Gap of an XYZ ferromagnet at its factorizing field on the kagome lattice

Spins ½ sit on the kagome lattice (each site has 4 neighbours). H sums a term h over the bonds: P + 3Q, where P projects on |↑↑⟩ − 2|↓↓⟩ and Q on the singlet. Bound the least nonzero level Δ in the limit of large tori.

All bounds are rounded outwards (lower ones down, upper ones up). The percentage width comes from the printed bounds.

In Pauli matrices, h = 1 − (19/20)XX′ − (11/20)YY′ − (1/2)ZZ′ − (3/20)(Z + Z′). The two uniform products of |↑⟩ ± (√2/2)|↓⟩ have zero energy, and overlap by 1/3 per site.

Upper bounds. Call one ground state's spin 0 and the orthogonal spin 1. Then h gives 01 the energy 19/10 and 11 the energy 1/5, with amplitude −11/10 for 01 ↔ 10 and −√2/5 for 01 ↔ 11. Waves of a few flips become orthogonal to both ground states on large tori. One flip spread evenly over all sites costs 4 × 4/5 = 16/5. The normalized uniform waves of one flip and two on bonds have the matrix [[16/5,−4/5], [−4/5,47/5]], whose lowest level gives Δ ≤ 3.10. Bloch waves of all configurations within 1, 2, 3, 4 moves of one flip (9, 35, 152, 670 per cell, 0.2 s) give 3.10, 3.08, 3.08, 3.07, and 96.8% of the best one's weight is on single flips. Allowing up to 5 moves gains nothing in the first 3 digits.

Lower bounds come from H² ≥ γH. In H², products of disjoint bonds are ≥ 0, and adjacent ones obey {h,h′} ≥ −c(h + h′), with c set by the worse parity sector of three spins:
on ↓↑↑, ↑↓↑, ↑↑↓, ↓↓↓: h + h′ = [[17,−15,0,−4], [−15,30,−15,0], [0,−15,17,−4], [−4,0,−4,16]]/10, {h,h′} = [[60,−255,241,−92], [−255,450,−255,120], [241,−255,60,−92], [−92,120,−92,128]]/100, c = 181/170
Also h ≤ h² ≤ 3h. So each bond is left with γ = 1 − 6 × 181/170 ≈ −5.4, which proves nothing.

Knabe's argument squares the star of bonds at each site, which counts each adjacent pair once and each h² twice. The star of 4 has gap ≥ 0.958 (a root of 100x⁴ − 1940x³ + 11833x² − 23394x + 13176). Then each bond is left with γ = 0.958 + 0.958 − 3 ≈ −1.1, which proves nothing.
The triangles of bonds have gap 7/5. Square each instead, correct the count of h², and pay c for the adjacent pairs left over. Then each bond is left with γ = 1 × 7/5 − 4 × 181/170 ≈ −2.9, which proves nothing.

A semidefinite program instead splits H² − γH, sharing out its nearby products and each P and Q among clusters so that every cluster's operator is ≥ 0:
clusters added | shapes so far | unknown weights | Δ ≥ | seconds
three connected sites | 2 | 4 | 0.182 | 0.02
a site with its neighbours and all their mutual bonds | 3 | 13 | 1.44 | 0.07
loops of 3 and 6 sites | 4 | 18 | 1.44 | 0.1
all connected sets of 4 | 7 | 40 | 1.59 | 0.2
all connected sets of 5 | 15 | 137 | 2.05 | 0.4
two loops with a common bond, up to 7 sites | 16 | 163 | 2.55 | 0.7
Without the products of disjoint bonds, the last row would give 1.08.

So 2.55 ≤ Δ ≤ 3.07, a width of 17% of the upper bound.